Ground state of a quantum graph with four independent loops and three Dirichlet ends

The wires are AB, AC, AE, BF, BG, CD, CF, DE, FG, FH, GH, DO, EO, HO of length 1. On each, the Hamiltonian is −d²/dx². At an end marked O, ψ = 0. At the vertices A to H, ψ is continuous and its outgoing slopes add up to zero. Bound the lowest level λ₁.

Bounds are rounded outwards (lower ones down, upper ones up), and the tabulated energies are rounded up. Gaps come from the printed bounds.

The total length is 14, and every point has two routes to O that share no wire, so rearrangement onto an interval gives λ₁ ≥ π²/196 ≥ 0.0503.

The torsion function w solves −w″ = 1. Its vertex values, named after the vertices, obey Σ(own − neighbour's)/ℓ = Σℓ/2, summed over a vertex's wires, of lengths ℓ:

6A − 2B − 2C − 2E = 3
−2A + 6B − 2F − 2G = 3
−2A + 6C − 2D − 2F = 3
−2C + 6D − 2E = 3
−2A − 2D + 6E = 3
−B − C + 4F − G − H = 2
−2B − 2F + 6G − 2H = 3
−2F − 2G + 6H = 3

So (A, B, C, D, E, F, G, H) = (1413, 1620, 1393, 873, 878, 1545, 1554, 1149)/232.

wire | ℓ | w, with x from the first end | maximum | ∫w | ∫w²
AB | 1 | 1413/232 + 323x/232 − x²/2 | 6.983 at B | 6.620 | 43.89
AC | 1 | 1413/232 + 12x/29 − x²/2 | 6.176 at x = 12/29 | 6.131 | 37.59
AE | 1 | 1413/232 − 419x/232 − x²/2 | 6.091 at A | 241/48 | 25.65
BF | 1 | 405/58 + 41x/232 − x²/2 | 6.998 at x = 41/232 | 6.904 | 47.68
BG | 1 | 405/58 + 25x/116 − x²/2 | 7.006 at x = 25/116 | 6.924 | 47.95
CD | 1 | 1393/232 − 101x/58 − x²/2 | 6.004 at C | 4.967 | 25.09
CF | 1 | 1393/232 + 67x/58 − x²/2 | 6.659 at F | 6.415 | 41.19
DE | 1 | 873/232 + 121x/232 − x²/2 | 3.899 at x = 121/232 | 3.857 | 14.88
FG | 1 | 1545/232 + 125x/232 − x²/2 | 6.805 at x = 125/232 | 6.762 | 45.73
FH | 1 | 1545/232 − 35x/29 − x²/2 | 6.659 at F | 5.889 | 34.93
GH | 1 | 777/116 − 289x/232 − x²/2 | 6.698 at G | 5.909 | 35.17
DO | 1 | 873/232 − 757x/232 − x²/2 | 3.763 at D | 1.965 | 5.04
EO | 1 | 439/116 − 381x/116 − x²/2 | 3.784 at E | 1.976 | 5.10
HO | 1 | 1149/232 − 1033x/232 − x²/2 | 4.953 at H | 2.560 | 8.60

For a positive function, the least value of −w″/w is a lower bound (Barta), so λ₁ ≥ 1/max w ≥ 0.1427. As a trial state, w gives λ₁ ≤ ∫w/∫w² ≈ 71.90/418.5, at most 0.1719.

Grounding one more vertex (ψ = 0 there) gives a lowest level of at most λ₂. The new torsion function peaks at 3.418 for A, 2.422 for B, 3.440 for C, 5.301 for D, 5.225 for E, 2.311 for F, 3.032 for G and 3.897 for H. With F grounded it has A = 171/74, B = 450/259, C = 957/518, D = 897/518, E = 957/518, G = 363/259, H = 501/518 and peaks on AC and on AE, so Barta gives λ₂ ≥ 0.432.

The energy of w is 71.90/418.5 ≈ 0.1718, and its variance is 14/418.5 − 0.1718² ≈ 0.00394. Temple's bound is 0.1718 − 0.00394/(0.432 − 0.1718), so λ₁ ≥ 0.1566, above Barta's 0.1427. Each further step solves −v″ = w and replaces w by v. The table gives its energy and variance, and Temple's bound both with λ₂ ≥ 0.432 and with λ₂ ≥ 0.872, which an exact count of levels proves.

step | upper | variance | lower, with 0.432 | with 0.872 | smaller gap/upper | time so far
1 | 0.17181 | 0.00394 | 0.1566 | 0.1661 | 3.3% | <1 ms
2 | 0.170261 | 3.02×10⁻⁵ | 0.170145 | 0.170217 | 0.026% | 2 ms
3 | 0.170226704 | 8.911×10⁻⁷ | 0.1702232 | 0.1702254 | 0.00077% | 4 ms
4 | 0.1702255261 | 3.23×10⁻⁸ | 0.170225402 | 0.170225480 | 2.7×10⁻⁵% | 7 ms